Testing ten moments of four fermion modes

The c are fermion operators, and n = c†c. Does any state have these means?
  (a) ⟨n₁n₂⟩ = 0.25, ⟨n₁n₃⟩ = 0.8, ⟨n₂n₄⟩ = 0.15, ⟨n₃n₄⟩ = 0.1, ⟨n₁c†₂c₃⟩ = 0.2, ⟨n₂c†₁c₄⟩ = −0.15, ⟨n₃c†₁c₄⟩ = 0, ⟨n₄c†₂c₃⟩ = 0.1, ⟨c†₁c†₂c₄c₃⟩ = 0, ⟨c†₁c†₃c₄c₂⟩ = 0.2
  (b) ⟨n₁n₂⟩ = 0.1, ⟨n₁n₃⟩ = 0.2, ⟨n₂n₄⟩ = 0.4, ⟨n₃n₄⟩ = 0.4, ⟨n₁c†₂c₃⟩ = 0.1, ⟨n₂c†₁c₄⟩ = 0.2, ⟨n₃c†₁c₄⟩ = 0, ⟨n₄c†₂c₃⟩ = 0.4, ⟨c†₁c†₂c₄c₃⟩ = −0.2, ⟨c†₁c†₃c₄c₂⟩ = 0
  (c) ⟨n₁n₂⟩ = 0.05, ⟨n₁n₃⟩ = 1, ⟨n₂n₄⟩ = 0.05, ⟨n₃n₄⟩ = 0.1, ⟨n₁c†₂c₃⟩ = 0.2, ⟨n₂c†₁c₄⟩ = −0.05, ⟨n₃c†₁c₄⟩ = −0.2, ⟨n₄c†₂c₃⟩ = 0, ⟨c†₁c†₂c₄c₃⟩ = 0, ⟨c†₁c†₃c₄c₂⟩ = 0.2
  (d) ⟨n₁n₂⟩ = 0.16, ⟨n₁n₃⟩ = 0.04, ⟨n₂n₄⟩ = 0.16, ⟨n₃n₄⟩ = 0.1, ⟨n₁c†₂c₃⟩ = −0.08, ⟨n₂c†₁c₄⟩ = 0.16, ⟨n₃c†₁c₄⟩ = 0, ⟨n₄c†₂c₃⟩ = 0.1, ⟨c†₁c†₂c₄c₃⟩ = 0, ⟨c†₁c†₃c₄c₂⟩ = 0.08

(a) For A = x₁·c₂c₁ + x₂·c₃c₁ + x₃·c₄c₂ + x₄·c₄c₃ with real x, every state has ⟨A†A⟩ = xᵀMx ≥ 0 (the D condition). Here Mᵢⱼ is the real part of ⟨Oᵢ†Oⱼ⟩, for the operators O in A. The given means are real, so the adjoint of each operator has the same mean:
  M₁₁ = ⟨n₁n₂⟩; M₁₂ = ⟨n₁c†₂c₃⟩; M₁₃ = −⟨n₂c†₁c₄⟩; M₁₄ = ⟨c†₁c†₂c₄c₃⟩
  M₂₂ = ⟨n₁n₃⟩; M₂₃ = ⟨c†₁c†₃c₄c₂⟩; M₂₄ = −⟨n₃c†₁c₄⟩
  M₃₃ = ⟨n₂n₄⟩; M₃₄ = ⟨n₄c†₂c₃⟩
  M₄₄ = ⟨n₃n₄⟩
With the given numbers, M = [[0.25, 0.2, 0.15, 0], [0.2, 0.8, 0.2, 0], [0.15, 0.2, 0.15, 0.1], [0, 0, 0.1, 0.1]]. No principal 2 × 2 minor is negative. Completing squares,
  20xᵀMx = 2(x₃ + x₄)² + (3x₁ + 4x₂ + x₃)² − 4(x₁ + 2x₂)² + 16x₂².

The squared forms are independent, so a negative coefficient makes xᵀMx negative for some x, and no state has these means. For example, A = c₂c₁ − 2c₄c₂ + c₄c₃ demands ⟨n₁n₂⟩ + 4⟨n₂n₄⟩ + ⟨n₃n₄⟩ + 4⟨n₂c†₁c₄⟩ − 4⟨n₄c†₂c₃⟩ + 2⟨c†₁c†₂c₄c₃⟩ ≥ 0, but 0.25 + 4·0.15 + 0.1 + 4·(−0.15) − 4·0.1 = −0.05.

(b) With the given numbers, M = [[0.1, 0.1, −0.2, −0.2], [0.1, 0.2, 0, 0], [−0.2, 0, 0.4, 0.4], [−0.2, 0, 0.4, 0.4]]. Completing squares,
  10xᵀMx = (1/2)(x₁ + 2x₂)² + (1/2)(x₁ − 4x₃ − 4x₄)² − 4(x₃ + x₄)².

No state has these means: A = 3c₂c₁ − c₃c₁ + c₄c₂ + c₄c₃ demands 9⟨n₁n₂⟩ + ⟨n₁n₃⟩ + ⟨n₂n₄⟩ + ⟨n₃n₄⟩ − 6⟨n₁c†₂c₃⟩ − 6⟨n₂c†₁c₄⟩ + 2⟨n₃c†₁c₄⟩ + 2⟨n₄c†₂c₃⟩ + 6⟨c†₁c†₂c₄c₃⟩ − 2⟨c†₁c†₃c₄c₂⟩ ≥ 0, but 9·0.1 + 0.2 + 0.4 + 0.4 − 6·0.1 − 6·0.2 + 2·0.4 + 6·(−0.2) = −0.3.

(c) With the given numbers, M = [[0.05, 0.2, 0.05, 0], [0.2, 1, 0.2, 0.2], [0.05, 0.2, 0.05, 0], [0, 0.2, 0, 0.1]]. Completing squares,
  20xᵀMx = 2(2x₂ + x₄)² + (x₁ + 4x₂ + x₃)² − 4x₂².

No state has these means: A = 2c₂c₁ − c₃c₁ + 2c₄c₂ + 2c₄c₃ demands 4⟨n₁n₂⟩ + ⟨n₁n₃⟩ + 4⟨n₂n₄⟩ + 4⟨n₃n₄⟩ − 4⟨n₁c†₂c₃⟩ − 8⟨n₂c†₁c₄⟩ + 4⟨n₃c†₁c₄⟩ + 8⟨n₄c†₂c₃⟩ + 8⟨c†₁c†₂c₄c₃⟩ − 4⟨c†₁c†₃c₄c₂⟩ ≥ 0, but 4·0.05 + 1 + 4·0.05 + 4·0.1 − 4·0.2 − 8·(−0.05) + 4·(−0.2) − 4·0.2 = −0.2.

(d) With the given numbers, M = [[0.16, −0.08, −0.16, 0], [−0.08, 0.04, 0.08, 0], [−0.16, 0.08, 0.16, 0.1], [0, 0, 0.1, 0.1]]. Completing squares,
  50xᵀMx = 5(x₃ + x₄)² + 2(−2x₁ + x₂ + 2x₃)² − 5x₃².

No state has these means: A = c₂c₁ + c₄c₂ − c₄c₃ demands ⟨n₁n₂⟩ + ⟨n₂n₄⟩ + ⟨n₃n₄⟩ − 2⟨n₂c†₁c₄⟩ − 2⟨n₄c†₂c₃⟩ − 2⟨c†₁c†₂c₄c₃⟩ ≥ 0, but 0.16 + 0.16 + 0.1 − 2·0.16 − 2·0.1 = −0.1.